Which solvable potential comes closest to a sum of two powers in two dimensions?

In the continuum in two dimensions, H = −∇² + V(r) (ħ = 1, mass ½), with V(r) = r² − 1/r^(3/2). With n radial nodes, bound the levels (n = 0, |m| = 2), (n = 1, |m| = 1), (n = 1, m = 0) and (n = 2, m = 0) by pointwise comparison with solvable potentials. Errors, in brackets, are relative to the kinetic energy.

Bounds are rounded outwards (lower ones down, upper ones up). Errors and the gap come from the printed numbers.

Let U be V plus the centrifugal term. If U − W ≥ c everywhere, min–max puts each level above c plus W's level, and U − W ≤ c puts it below. Each c is proved in interval arithmetic, for rounded parameters. Only some of the forms tried are listed. On each side the last is the best, leaving aside any that barely improves on a simpler one. Errors are measured from the middle of the node count's interval.

For n = 0, |m| = 2, U = r² − 1/r^(3/2) + 3.75/r², and a validated node count gives 5.4121 < E < 5.4122, with a kinetic energy near 3.24.
- The pseudoharmonic form, W = s(s − 1)/r² + b²r², has the level b(4n + 2s + 1). With s = 2.27 and b = 1: W = 2.8829/r² + r² and U − W ≥ −0.1618, tightest at r ≈ 1.3. Adding 1·5.54 ≈ 5.5400 gives E ≥ 5.378 (1.1%).
- The Pöschl–Teller form, W = α²s(s − 1)/sinh²(αr) − α²b(b + 1) sech²(αr), has the level −α²(b − s − 2n)² if b > s + 2n. With α = 0.088, s = 2.32 and b = 133: W = 0.0237152256/sinh²(0.088r) − 138.013568 sech²(0.088r) and U − W ≥ 137.6456, tightest at r ≈ 0.97. Adding −(0.088·130.68)² ≈ −132.2463 gives E ≥ 5.399 (0.41%).
- Oscillator, with s = 2.5 and b = 1.06: W = 3.75/r² + 1.1236r² and U − W ≤ −0.808, tightest at r ≈ 1.7. Adding 1.06·6 ≈ 6.360 gives E ≤ 5.56 (4.6%).
- The trigonometric Rosen–Morse form, W = s(s − 1)α²/sin²(αr) − bα cot(αr), has the level −b²/(2n + 2s)² + α²(n + s)² inside a wall at π/α. With α = 0.75, s = 3.03 and b = 6.38: W = 3.45988125/sin²(0.75r) − 4.785 cot(0.75r) and U − W ≤ 1.4518, tightest at r ≈ 1.1 and 2.1. Adding 2.2725² − (6.38/6.06)² ≈ 4.0559 gives E ≤ 5.508 (3.0%).
- From above, the search found no gain from moving s away from 2.5 in the oscillator form.
The gap is 3.4%. This is how far the two best curves lie from U:
r | 0.7 | 1.1 | 1.6 | 2.1 | 2.7
probability inside r | 2% | 15% | 53% | 85% | 98%
Pöschl–Teller, below | 0.039 | 0.002 | 0.010 | 0.005 | 0.027
trigonometric Rosen–Morse, above | 0.528 | 0.002 | 0.044 | 0.0001 | 0.494

For n = 1, |m| = 1, U = r² − 1/r^(3/2) + 0.75/r², and a validated node count gives 7.108 < E < 7.109, with a kinetic energy near 4.40.
- Pseudoharmonic, with s = 1.09 and b = 1: W = 0.0981/r² + r² and U − W ≥ −0.381, tightest at r ≈ 0.75. Adding 1·7.18 ≈ 7.180 gives E ≥ 6.79 (7.2%).
- Pöschl–Teller, with α = 0.14, s = 1.18 and b = 54.9: W = 0.00416304/sinh²(0.14r) − 60.150636 sech²(0.14r) and U − W ≥ 59.424, tightest at r ≈ 0.54 and 2.4. Adding −(0.14·51.72)² ≈ −52.429 gives E ≥ 6.99 (2.7%).
- Oscillator, with s = 1.5 and b = 1.03: W = 0.75/r² + 1.0609r² and U − W ≤ −0.596, tightest at r ≈ 2.0. Adding 1.03·8 ≈ 8.240 gives E ≤ 7.65 (12%).
- Trigonometric Rosen–Morse, with α = 0.85, s = 1.78 and b = 4.24: W = 1.003119/sin²(0.85r) − 3.604 cot(0.85r) and U − W ≤ 2.534, tightest at r ≈ 0.57 and 2.4. Adding 2.363² − (4.24/5.56)² ≈ 5.002 gives E ≤ 7.54 (9.8%).

For n = 1, m = 0, U = r² − 1/r^(3/2) − 0.25/r², and a validated node count gives 1.779 < E < 1.780, with a kinetic energy near 3.66.
- The search found no useful lower bound of this kind.
- Oscillator, with s = 0.5 and b = 1.06: W = −0.25/r² + 1.1236r² and U − W ≤ −0.808, tightest at r ≈ 1.7. Adding 1.06·6 ≈ 6.360 gives E ≤ 5.56 (103%).

For n = 2, m = 0, U = r² − 1/r^(3/2) − 0.25/r², and a validated node count gives 6.312 < E < 6.313, with a kinetic energy near 5.45.
- The search found no useful lower bound of this kind.
- Oscillator, with s = 0.5 and b = 1.02: W = −0.25/r² + 1.0404r² and U − W ≤ −0.5, tightest at r ≈ 2.3. Adding 1.02·10 ≈ 10.200 gives E ≤ 9.70 (62%).

By these comparisons, the step from (n = 0, |m| = 2) up to (n = 1, |m| = 1) is between 1.48 and 2.15, which proves their order.